The best constant in an uncertainty relation for ⟨r³⟩

(a) For a particle in two dimensions and ħ = 1, let K be the infimum of ⟨p²⟩⟨r³⟩^(2/3). Enclose K, and compare it with Heisenberg's 1 for ⟨p²⟩⟨r²⟩.
(b) For a particle in two dimensions and ħ = 1, let K be the infimum of ⟨p²⟩⟨r³⟩^(2/3) over states with angular momentum ℓ = 1. Enclose K, and compare it with Heisenberg's 4 for ⟨p²⟩⟨r²⟩.
(c) For a particle in two dimensions and ħ = 1, let K be the infimum of ⟨p²⟩⟨r³⟩^(2/3) over states with angular momentum ℓ = 3. Enclose K, and compare it with Heisenberg's 16 for ⟨p²⟩⟨r²⟩.

Bounds are rounded outwards (lower ones down, upper ones up). Gaps and percentages come from the rounded numbers as printed, and a percentage after “at least” is rounded down.

(a) Dilating a state turns ⟨p²⟩ + ⟨r³⟩ into ⟨p²⟩/s² + s³⟨r³⟩. Minimizing over dilations shows that for H = p² + V, with V = r³, the lowest energy E₀ satisfies K = (3·2^(2/3)·5^(1/3)/25)E₀^(5/3). The ground state has no node, so work among radial states. Here ∇²ψ = ψ″ + ψ′/r, with weight r.

For real W(r), integrating ‖ψ′ + Wψ‖² by parts gives H = A†A + U, with A = d/dr + W and U = V + div W − W², where div W = W′ + W/r (it is enough to treat ψ that vanish near r = 0). As A†A ≥ 0, E₀ ≥ inf U, and a number lies under U if the difference can be written with no negative term.

With W = ar, U = r³ − a²r² + 2a, and inf U is largest near a = 1.18. For W = 5r/4,
  div W = 5/2 and W² = 25r²/16
  U = r³ − 25r²/16 + 5/2
  U − 77/40 = r³ − 25r²/16 + 23/40 = (r − 1)²(r + 1/8) + (5/16)(r − 6/5)² ≥ 0
so E₀ ≥ 77/40 = 1.925. Hence K ≥ (3·2^(2/3)·5^(1/3)/25)(77/40)^(5/3) > 0.970.

Upper bound. The mean energy of any trial state is at least E₀. The state ψ = e^(−a²r²/2) has ⟨rⁿ⁺²⟩/⟨rⁿ⟩ = (n + 2)/(2a²) and ⟨r⟩ = √π/(2a), and kinetic energy a². So ⟨H⟩ = a² + 3√π/(4a³), which has a minimum near a = 1.15, and a = 7/6 gives E₀ ≤ 49/36 + 162√π/343 < 2.199. The same formula turns that into K ≤ (3·2^(2/3)·5^(1/3)/25)(2.199)^(5/3) < 1.212.

Power means grow with the power, so Heisenberg's relation gives K ≥ 1, which beats completing the square here.

So 1.000 ≤ K ≤ 1.212, a gap of 18% of K itself. Numerically (uncertified) K ≈ 1.2007. On the same scale the lower bounds 0.970 and 1.000 miss it by 19% and 17%, and the upper by 0.94%.

(b) Minimizing over dilations shows that for H = p² + V, with V = r³, the lowest energy E₀ with angular momentum ℓ = 1 satisfies K = (3·2^(2/3)·5^(1/3)/25)E₀^(5/3). Writing ψ = re^(iθ)f(r) makes f a radial function in 4 dimensions, with ∇²f = f″ + 3f′/r and weight r³.

For real W(r), integrating ‖f′ + Wf‖² by parts gives H = A†A + U, with A = d/dr + W and U = V + div W − W², where div W = W′ + 3W/r (it is enough to treat f that vanish near r = 0).

With W = ar, U = r³ − a²r² + 4a, and inf U is largest near a = 1.35. For W = 4r/3,
  div W = 16/3 and W² = 16r²/9
  U = r³ − 16r²/9 + 16/3
  U − 9/2 = r³ − 16r²/9 + 5/6 = (r − 6/5)²(r + 4/45) + (8/15)(r − 23/20)² ≥ 0
so E₀ ≥ 9/2 = 4.5. Hence K ≥ (3·2^(2/3)·5^(1/3)/25)(9/2)^(5/3) = 81·15^(1/3)/50 > 3.995.

With W = kr + b + a/r, U = r³ − k²r² − 2bkr − 2ak − b² + 4k + (3b − 2ab)/r + (2a − a²)/r², and inf U is largest near a = 0.219, b = −0.606 and k = 1.73. For W = 7r/4 − 5/8 + 9/(40r),
  div W = 7 − 15/(8r) + 9/(20r²) and W² = 49r²/16 − 35r/16 + 377/320 − 9/(32r) + 81/(1600r²)
  U = r³ − 49r²/16 + 35r/16 + 1863/320 − 51/(32r) + 639/(1600r²)
  r²(U − 187/40) = r⁵ − 49r⁴/16 + 35r³/16 + 367r²/320 − 51r/32 + 639/1600 = (r − 1/2)²[(r − 7/5)²(r + 161/240) + (1/15)(r − 31/20)²] + (1/16)(r − 7/10)² ≥ 0
so E₀ ≥ 187/40 = 4.675. Hence K ≥ (3·2^(2/3)·5^(1/3)/25)(187/40)^(5/3) > 4.257.

Upper bound. The state f = e^(−a²r²/2) has ⟨rⁿ⁺²⟩/⟨rⁿ⟩ = (n + 4)/(2a²) and ⟨r⟩ = 3√π/(4a), and kinetic energy 2a². So ⟨H⟩ = 2a² + 15√π/(8a³), which has a minimum near a = 1.20, and a = 6/5 gives E₀ ≤ 72/25 + 625√π/576 < 4.804. The same formula turns that into K ≤ (3·2^(2/3)·5^(1/3)/25)(4.804)^(5/3) < 4.456.

So 4.257 ≤ K ≤ 4.456, a gap of 4.5% of K itself. Numerically (uncertified) K ≈ 4.4334. On the same scale the lower bounds 3.995 and 4.257 miss it by 9.9% and 4.0%, and the upper by 0.51%. Heisenberg's constant 4 is valid but at least 6% too small.

(c) Minimizing over dilations shows that for H = p² + V, with V = r³, the lowest energy E₀ with angular momentum ℓ = 3 satisfies K = (3·2^(2/3)·5^(1/3)/25)E₀^(5/3). Writing ψ = r³e^(3iθ)f(r) makes f a radial function in 8 dimensions, with ∇²f = f″ + 7f′/r and weight r⁷.

For real W(r), integrating ‖f′ + Wf‖² by parts gives H = A†A + U, with A = d/dr + W and U = V + div W − W², where div W = W′ + 7W/r (it is enough to treat f that vanish near r = 0).

With W = ar, U = r³ − a²r² + 8a, and inf U is largest near a = 1.55. For W = 3r/2,
  div W = 12 and W² = 9r²/4
  U = r³ − 9r²/4 + 12
  U − 165/16 = r³ − 9r²/4 + 27/16 = (r − 3/2)²(r + 3/4) ≥ 0
so E₀ ≥ 165/16 > 10.31. Hence K ≥ (3·2^(2/3)·5^(1/3)/25)(165/16)^(5/3) = 99·33^(2/3)/64 > 15.91.

Upper bound. The state f = e^(−a²r²/2) has ⟨rⁿ⁺²⟩/⟨rⁿ⟩ = (n + 8)/(2a²) and ⟨r⟩ = 35√π/(32a), and kinetic energy 4a². So ⟨H⟩ = 4a² + 315√π/(64a³), which has a minimum near a = 1.27, and a = 5/4 gives E₀ ≤ 25/4 + 63√π/25 < 10.717. The same formula turns that into K ≤ (3·2^(2/3)·5^(1/3)/25)(10.717)^(5/3) < 16.97.

Power means grow with the power, so Heisenberg's relation gives K ≥ 16, which beats completing the square here.

So 16.00 ≤ K ≤ 16.97, a gap of 5.7% of K itself. Numerically (uncertified) K ≈ 16.904. On the same scale the lower bounds 15.91 and 16.00 miss it by 5.9% and 5.3%, and the upper by 0.39%.